The ground-state spin of Mn₁₀ as a 10-site fragment of the face-centred cubic lattice

Sites 1, 2, 4, 5, 10 are Mn⁴⁺ (s = 3/2); site 3 is Mn³⁺ (s = 2); sites 6, 7, 8, 9 are Mn²⁺ (s = 5/2). H = Σ J Sᵢ·Sⱼ over 24 bonds (model values, cm⁻¹):
J = 30 on 1–3, 2–3, 3–4, 3–5
J = 4 on 1–6, 1–7, 2–6, 2–8, 4–7, 4–9, 5–8, 5–9, 6–10, 7–10, 8–10, 9–10
J = −4 on 3–6, 3–7, 3–8, 3–9
J = 3 on 6–7, 6–8, 7–9, 8–9
Without diagonalizing, which total spin from 1/2 to 39/2 has the least energy E(S)? M is the total Sᶻ.

Bounds are rounded outwards (lower ones down, upper ones up). Differences and the percentage come from the printed bounds.

Lieb–Mattis fails on the loop 1–6–7–1, with its 3 antiferromagnetic bonds. A best collinear state turns 3, 6, 7, 8, 9 down and frustrates 6–7, 6–8, 7–9, 8–9, for an energy −695 + 2×75 = −545 and |M| = 9/2.

S(A) sums the spins on the sites A, and a ⊗ b → c gives the sizes of two spins and of their sum. In a coupled state Sᵢ acts as gᵢS(A) (projection theorem), with g = 1 at first. Joining A to B adds the energy K times the product S(A)·S(B), where K = Σ J gᵢgⱼ over the bonds between them:
  Align S(1,2,4,5) to 6: g = 1/4.
  Align S(6,9) to 5: g = 1/2.
  Align S(7,8) to 5: g = 1/2.
  S(6,9) with S(7,8), 5 ⊗ 5 → 7: product (56 − 30 − 30)/2 = −2, K = 4×3×(1/2)×(1/2) = 3, energy −6; g scales by 1/2 and 1/2.
  S(6,7,8,9) with S₁₀, 7 ⊗ 3/2 → 11/2: product (35.75 − 56 − 3.75)/2 = −12, K = 4×4×(1/4) = 4, energy −48; g scales by (56 − 12)/35.75 = 16/13 and −3/13.
  S(1,2,4,5) with S₃, 6 ⊗ 2 → 4: product (20 − 42 − 6)/2 = −14, K = 4×30×(1/4) = 30, energy −420; g scales by (42 − 14)/20 = 7/5 and −2/5.
  S(1…5) with S(6…10), 4 ⊗ 11/2 → 3/2: product (3.75 − 20 − 35.75)/2 = −26, K = 8×4×(4/13)×(7/20) − 4×4×(−2/5)×(4/13) = 352/65, energy −140.8.
So min E ≤ −6 − 48 − 420 − 140.8 = −614.8, with S = 3/2. A matrix-product state certifies E(5/2) ≤ −619.39. Any sector with a lower bound above that is out.

Split H − 34M into solvable pieces, whose minima add up to a lower bound. M′ is a piece's own M:
  −4 S₃·S₆ is least at 2 ⊗ 5/2 → 9/2: 4×(−5) = −20; likewise S₃·S₇, S₃·S₈ and S₃·S₉
  8.5 S₃·S(1,5) − 17M′ is least at 2 ⊗ 3 → 1: 8.5×(−8) − 17×1 = −85; likewise S₃·S(2,4)
  21.5 S₃·S(1,2,4,5) is least at 2 ⊗ 6 → 4: 21.5×(−14) = −301
  S₆·S(1,2) − 3M′ is least at 5/2 ⊗ 3 → 5/2: −6 − 3×(5/2) = −13.5; likewise S₇·S(1,4), S₈·S(2,5) and S₉·S(4,5)
  S(1,6,7)² − 7M′ is least at spin 5/2: 8.75 − 7×(5/2) = −8.75; likewise S(2,6,8)², S(4,7,9)² and S(5,8,9)²
  0.5 S(6,7,10)² − 4.5M′ is least at spin 7/2: 0.5×15.75 − 4.5×(7/2) = −7.875; likewise S(6,8,10)², S(7,9,10)² and S(8,9,10)²
  S(1,10)·S(6,7) − 4M′ is least at 3 ⊗ 5 → 3: −15 − 4×3 = −27; likewise S(2,10)·S(6,8), S(4,10)·S(7,9) and S(5,10)·S(8,9)
Bonds in several pieces get their full J: 21.5 + 8.5 = 30 on 1–3; 2 + 2×1 = 4 on 1–6; 2 + 1 = 3 on 6–7; 4×1 = 4 on 6–10 (and bonds equivalent by symmetry). The pieces' fields total 17 + 7 + 4 + 2×3 = 34 on 1, 2, 4, 5; 2×17 = 34 on 3; 2×7 + 2×4.5 + 2×4 + 3 = 34 on 6, 7, 8, 9; 4×4.5 + 4×4 = 34 on 10. Subtract the squares' s(s+1) terms, 127.5. The sum is −4×20 − 2×85 − 301 − 4×13.5 − 4×8.75 − 4×7.875 − 4×27 − 127.5 = −907, so at M = S, E(S) ≥ −907 + 34S. That reaches −619.39 at S ≈ 8.46, and excludes S ≥ 17/2.

A moment bound minimizes ⟨H⟩ requiring only ⟨O†O⟩ ≥ 0 for spin polynomials O of a given degree (at degree 3, scalars and vectors on connected sites), and that S² acts as S(S+1) in the moments used. Optimality adds two facts about a sector's lowest state: ⟨[H, Sᵢ·Sⱼ×Sₖ]⟩ = 0, and ⟨[O, [H, O]]⟩ ≥ 0 for O = Σ c Sᵢ·Sⱼ. Certified bounds on E(S) (costs are for S = 5/2), with a dash where one wasn't run:
S | multiplets | degree 1 (11 moments, <0.1 s) ≥ | degree 2 (177, 0.2 s) ≥ | + optimality (177, 0.4 s) ≥ | + degree 3 (1592, 5 s) ≥ | trial ≤
1/2 | 26,334 | −843.38 | −615.94 | – | – | –
3/2 | 49,290 | −851.02 | −619.50 | −619.41 | −618.65 | −618.62
5/2 | 66,170 | −855.10 | −620.16 | −620.07 | −619.41 | −619.39
7/2 | 75,455 | −856.06 | −617.92 | −617.83 | −617.29 | −617.27
9/2 | 77,001 | −848.38 | −612.72 | – | – | –
11/2 | 71,905 | −827.76 | −592.47 | – | – | –
13/2 | 62,109 | −803.27 | −568.29 | – | – | –
15/2 | 49,880 | −774.83 | −540.17 | – | – | –
The spins not listed are already excluded.

Degree 1 removes none; degree 2 removes S = 1/2 and 7/2 to 15/2; optimality removes none; degree 3 removes S = 3/2. E(5/2) is enclosed to 0.02 cm⁻¹ (0.0032% of 619.39). So the ground state has S = 5/2, and not the collinear 9/2. The lowest level of another spin lies between −618.65 + 619.39 = 0.74 and −618.62 + 619.41 = 0.79 cm⁻¹ higher.

Uncertified mean ⟨Sᶻᵢ⟩ at M = S = 5/2 in the last relaxation (trial state in brackets): −1.03 (−1.03) on {1,2,4,5}, 1.30 (1.31) on {3}, 1.60 (1.60) on {6,7,8,9}, −1.07 (−1.07) on {10}. Over all sites they add up to M, apart from rounding.